From DQG towards DQG+T1+T2, one inequality at a time: 1,2,3-triazine (C₃H₃N₃), (8e, 8o)

The model geometry is planar C2v, with these bond lengths in Å: C1–C2, C1–C3 1.39; C2–N1, C3–N3 1.33; N1–N2, N2–N3 1.29; C1–H1 1.08; C2–H2, C3–H3 1.08. Angles: C3–C1–C2 115°, N1–C2–C1 121°, H2–C2–C1 123°. H is the Coulomb Hamiltonian of 8 electrons in the 8 natural orbitals of a ¹A₁ CASSCF/cc-pVDZ solution, with 17 inner orbitals (10 a₁, 7 b₂) kept full. This finite model is defined by its integrals in double precision, and its lower bounds say nothing about the continuum.

Orbitals (C2v labels; main atomic weights):
1 (a₁): σ(C1–H1); H1 1s 43%, C1 2p 40%
2 (b₁): π(C–C, C–N, N–N); C2/C3 2p 37%, N1/N3 2p 30%, C1 2p 20%
3 (a₂): π(C–N); N1/N3 2p 57%, C2/C3 2p 42%
4 (b₁): π(C–C, N–N); N2 2p 38%, C1 2p 28%, N1/N3 2p 20%
5 (b₁): π*(C–C, N–N); N2 2p 40%, C1 2p 26%, N1/N3 2p 25%
6 (a₂): π*(C–N); C2/C3 2p 57%, N1/N3 2p 42%
7 (b₁): π*(C–C, C–N, N–N); C2/C3 2p 41%, N1/N3 2p 25%, C1 2p 25%
8 (a₁): σ*(C1–H1); H1 1s 55%, C1 2p 24%

The determinant Φ with occupations |22220000⟩ lies at −278.6322 hartree. E is H's lowest singlet eigenvalue, in millihartree (mEh) from there, and −E will be called the correlation energy. Starting from the DQG lower bound, how much does each short violated inequality of type T1 or T2 buy?

Energy bounds are rounded outwards (lower ones down, upper ones up). The gaps and percentages that follow come from the printed numbers.

⟨H⟩ is linear in the one- and two-electron density matrices (the moments), so its minimum under conditions that every state obeys is a lower bound, here certified in interval arithmetic. The minimizing moments are called the optimum. With annihilators a, occupations n = a†a and their total N, ⟨B†B⟩ ≥ 0 for any linear combination B of monomials aa (D), a†a† (Q) or a†a (G). For aaa (T1) or a†aa (T2), the three-electron terms cancel in ⟨B†B + BB†⟩ ≥ 0. The moments are spin-invariant, and obey the sum rules ⟨X(N − 8)⟩ = ⟨XS_z⟩ = 0 for X = 1 or a†a.

Full CI (492 ¹A₁ functions) gives a state Ψ with the leading weights |22220000⟩ 0.867, |22111100⟩ 0.032, |22202000⟩ 0.026, |22020200⟩ 0.021, |21211010⟩ 0.013, |21120110⟩ 0.013 and occupations 1.982, 1.956, 1.898, 1.888, 0.115, 0.103, 0.041, 0.018. Ψ proves E ≤ −107.438 and is numerically exact, so a lower bound's gap to that is its own slack. DQG gives E ≥ −125.38, a gap of 17% of the correlation energy, and DQG+T1+T2 gives E ≥ −108.200 (0.71%, in 2.4 s). Each step below finds a few monomials that expose a violation in the last optimum, imposes the condition on all their combinations (a small block of its matrix), and minimizes again. Progress is given as a share of the way from DQG to DQG+T1+T2. Moments are uncertified, and those of the DQG optimum include the occupations 1.979, 1.945, 1.885, 1.876, 0.125, 0.115, 0.054, 0.021.

Step 1. The optimum violates T2 on orbitals 2 [π(C–C, C–N, N–N)], 4 [π(C–C, N–N)] and 6 [π*(C–N)]. For B = a†₄↓a₆↑a₂↑ (braces are anticommutators), {B†, B} = n₂↑(1−n₄↓)n₆↑ + (1−n₂↑)n₄↓(1−n₆↑) = n₄↓ − n₂↑n₄↓ + n₂↑n₆↑ − n₄↓n₆↑ has the mean 0.010 in Ψ, but −0.005 in that optimum. Then E ≥ −125.25, up by 0.13, and 0.8% of the way.

Step 2. The optimum violates T2 on orbitals 4 [π(C–C, N–N)], 6 [π*(C–N)] and 7 [π*(C–C, C–N, N–N)]. Take B₁ = a†₇↓a₆↑a₄↑ and B₂ = a†₆↓a₇↑a₄↑.
rounded mean of | Ψ | after step 1
{B₁†, B₁} = n₄↑n₆↑(1−n₇↓) + (1−n₄↑)(1−n₆↑)n₇↓ = n₇↓ + n₄↑n₆↑ − n₄↑n₇↓ − n₆↑n₇↓ | 0.029 | 0.027
{B₂†, B₂} = n₄↑(1−n₆↓)n₇↑ + (1−n₄↑)n₆↓(1−n₇↑) | 0.009 | −0.002
{B₁†, B₂} = −[n₄↑ + (1−n₄↑)]a†₆↑a†₆↓a₇↓a₇↑ = −a†₆↑a†₆↓a₇↓a₇↑ | −0.008 | −0.013
The last column's −0.002 for B₂ is already impossible, and the cross term makes it worse. For B = B₁ + 2B₂, ⟨B†B + BB†⟩ = 0.027 − 4×0.002 − 4×0.013 = −0.033, against 0.033 in Ψ. Then E ≥ −124.95, up by 0.30, and 2.5% of the way.

Step 3. The optimum violates T2 on orbitals 2 [π(C–C, C–N, N–N)], 3 [π(C–N)] and 5 [π*(C–C, N–N)]. Take B₁ = a†₂↓a₅↑a₃↑ and B₂ = a†₃↓a₅↑a₂↑.
rounded mean of | Ψ | after step 2
{B₁†, B₁} = (1−n₂↓)n₃↑n₅↑ + n₂↓(1−n₃↑)(1−n₅↑) = n₂↓ − n₂↓n₃↑ − n₂↓n₅↑ + n₃↑n₅↑ | 0.028 | 0.027
{B₂†, B₂} = n₂↑(1−n₃↓)n₅↑ + (1−n₂↑)n₃↓(1−n₅↑) | 0.010 | −0.002
{B₁†, B₂} = −[n₅↑ + (1−n₅↑)]a†₃↑a†₃↓a₂↓a₂↑ = −a†₃↑a†₃↓a₂↓a₂↑ | −0.009 | −0.015
The last column's −0.002 for B₂ is already impossible, and the cross term makes it worse. For B = B₁ + 2B₂, ⟨B†B + BB†⟩ = 0.027 − 4×0.002 − 4×0.015 = −0.041, against 0.032 in Ψ. Then E ≥ −124.63, up by 0.32, and 4.4% of the way.

Step 4. The optimum violates T2 on orbitals 2 [π(C–C, C–N, N–N)], 4 [π(C–C, N–N)] and 6 [π*(C–N)]. Take B₁ = a†₂↓a₆↑a₄↑ and B₂ = a†₄↓a₆↑a₂↑.
rounded mean of | Ψ | after step 3
{B₁†, B₁} = (1−n₂↓)n₄↑n₆↑ + n₂↓(1−n₄↑)(1−n₆↑) = n₂↓ − n₂↓n₄↑ − n₂↓n₆↑ + n₄↑n₆↑ | 0.034 | 0.035
{B₂†, B₂} = n₂↑(1−n₄↓)n₆↑ + (1−n₂↑)n₄↓(1−n₆↑) | 0.010 | 0.000
{B₁†, B₂} = −[n₆↑ + (1−n₆↑)]a†₄↑a†₄↓a₂↓a₂↑ = −a†₄↑a†₄↓a₂↓a₂↑ | −0.009 | −0.016
In the last column B₂ has a mean square of about zero, which by Cauchy–Schwarz leaves no room for such a cross term. For B = B₁ + 2B₂, ⟨B†B + BB†⟩ = 0.035 + 4×0.000 − 4×0.016 = −0.029, against 0.038 in Ψ. Then E ≥ −124.44, up by 0.19, and 5.5% of the way.

Step 5. The optimum violates T2 on orbitals 3 [π(C–N)], 5 [π*(C–C, N–N)] and 7 [π*(C–C, C–N, N–N)]. Take B₁ = a†₇↓a₅↑a₃↑ and B₂ = a†₅↓a₇↑a₃↑.
rounded mean of | Ψ | after step 4
{B₁†, B₁} = n₃↑n₅↑(1−n₇↓) + (1−n₃↑)(1−n₅↑)n₇↓ = n₇↓ + n₃↑n₅↑ − n₃↑n₇↓ − n₅↑n₇↓ | 0.034 | 0.032
{B₂†, B₂} = n₃↑(1−n₅↓)n₇↑ + (1−n₃↑)n₅↓(1−n₇↑) | 0.010 | 0.002
{B₁†, B₂} = −[n₃↑ + (1−n₃↑)]a†₅↑a†₅↓a₇↓a₇↑ = −a†₅↑a†₅↓a₇↓a₇↑ | −0.008 | −0.015
In the last column the cross term's size exceeds the Cauchy–Schwarz limit √(0.032×0.002) = 0.008. For B = B₁ + 2B₂, ⟨B†B + BB†⟩ = 0.032 + 4×0.002 − 4×0.015 = −0.020, against 0.042 in Ψ. Then E ≥ −124.34, up by 0.10, and 6.1% of the way.

Step 6. The optimum violates T1 on orbitals 2 [π(C–C, C–N, N–N)], 3 [π(C–N)], 4 [π(C–C, N–N)], 5 [π*(C–C, N–N)], 6 [π*(C–N)] and 7 [π*(C–C, C–N, N–N)]. Take B₁ = a₇↓a₅↑a₂↑, B₂ = a₅↓a₅↑a₄↑ and B₃ = a₆↓a₅↑a₃↑.
rounded mean of | Ψ | after step 5
{B₁†, B₁} = n₂↑n₅↑n₇↓ + (1−n₂↑)(1−n₅↑)(1−n₇↓) = 1 − n₂↑ − n₅↑ − n₇↓ + n₂↑n₅↑ + n₂↑n₇↓ + n₅↑n₇↓ | 0.0099 | 0.0104
{B₂†, B₂} = n₄↑n₅↑n₅↓ + (1−n₄↑)(1−n₅↑)(1−n₅↓) | 0.0061 | 0.0054
{B₃†, B₃} = n₃↑n₅↑n₆↓ + (1−n₃↑)(1−n₅↑)(1−n₆↓) | 0.0058 | 0.0021
{B₁†, B₂} = [n₅↑ + (1−n₅↑)]a†₂↑a†₇↓a₅↓a₄↑ = a†₂↑a†₇↓a₅↓a₄↑ | 0.0036 | 0.0055
{B₁†, B₃} = [n₅↑ + (1−n₅↑)]a†₂↑a†₇↓a₆↓a₃↑ = a†₂↑a†₇↓a₆↓a₃↑ | 0.0040 | 0.0058
{B₂†, B₃} = [n₅↑ + (1−n₅↑)]a†₄↑a†₅↓a₆↓a₃↑ = a†₄↑a†₅↓a₆↓a₃↑ | −0.0016 | −0.0040
For B = B₁ − B₂ − B₃, the last column gives ⟨B†B + BB†⟩ = 0.0104 + 0.0054 + 0.0021 − 2×0.0055 − 2×0.0058 − 2×0.0040 = −0.0127, against 0.0034 in Ψ. Then E ≥ −123.44, up by 0.90, and 11% of the way.

Step 7. The optimum violates T1 on orbitals 1 [σ(C1–H1)], 5 [π*(C–C, N–N)] and 8 [σ*(C1–H1)]. For B = a₈↑a₅↑a₁↓, {B†, B} = n₁↓n₅↑n₈↑ + (1−n₁↓)(1−n₅↑)(1−n₈↑) = 1 − n₁↓ − n₅↑ − n₈↑ + n₁↓n₅↑ + n₁↓n₈↑ + n₅↑n₈↑ has the mean 0.001 in Ψ, but −0.003 in that optimum. Then E ≥ −123.27, up by 0.17, and 12% of the way.

Step 8. The optimum violates T1 on orbitals 2 [π(C–C, C–N, N–N)], 3 [π(C–N)], 4 [π(C–C, N–N)], 5 [π*(C–C, N–N)], 6 [π*(C–N)] and 7 [π*(C–C, C–N, N–N)]. Take B₁ = a₇↑a₆↑a₅↑, B₂ = a₆↑a₄↑a₂↑ and B₃ = a₇↑a₄↑a₃↑.
rounded mean of | Ψ | after step 7
{B₁†, B₁} = n₅↑n₆↑n₇↑ + (1−n₅↑)(1−n₆↑)(1−n₇↑) = 1 − n₅↑ − n₆↑ − n₇↑ + n₅↑n₆↑ + n₅↑n₇↑ + n₆↑n₇↑ | 0.8822 | 0.8964
{B₂†, B₂} = n₂↑n₄↑n₆↑ + (1−n₂↑)(1−n₄↑)(1−n₆↑) | 0.0251 | 0.0197
{B₃†, B₃} = n₃↑n₄↑n₇↑ + (1−n₃↑)(1−n₄↑)(1−n₇↑) | 0.0140 | 0.0094
{B₁†, B₂} = −[n₆↑ + (1−n₆↑)]a†₅↑a†₇↑a₄↑a₂↑ = −a†₅↑a†₇↑a₄↑a₂↑ | −0.0206 | −0.0162
{B₁†, B₃} = [n₇↑ + (1−n₇↑)]a†₅↑a†₆↑a₄↑a₃↑ = a†₅↑a†₆↑a₄↑a₃↑ | −0.0762 | −0.0889
{B₂†, B₃} = [n₄↑ + (1−n₄↑)]a†₂↑a†₆↑a₇↑a₃↑ = a†₂↑a†₆↑a₇↑a₃↑ | 0.0117 | 0.0127
For B = B₁ − 4B₂ + 8B₃, the last column gives ⟨B†B + BB†⟩ = 0.8964 + 16×0.0197 + 64×0.0094 + 8×0.0162 − 16×0.0889 − 64×0.0127 = −0.2924, against 0.3766 in Ψ. Then E ≥ −122.95, up by 0.32, and 14% of the way.

Some later steps, taken in the same way:
step | type | the block's lowest eigenvalue | E ≥ | of the way | gap over −E
10 | T1 | −0.0036 | −122.64 | 16% | 14%
15 | T2 | −0.0014 | −122.32 | 18% | 14%
20 | T1 | −0.0013 | −121.97 | 20% | 14%
30 | T2 | −0.0012 | −121.43 | 23% | 13%
40 | T2 | −0.0035 | −120.67 | 27% | 12%

At step 10, withdrawing the block of step 1, 2, 3, 4, 5, 6, 7 or 8 would cost under 0.01, 0.02, under 0.01, under 0.01, under 0.01, 1.20, 0.04 or 0.46 mEh. After step 40, the whole matrices still have an eigenvalue of −0.011 in T1 and −0.016 in T2.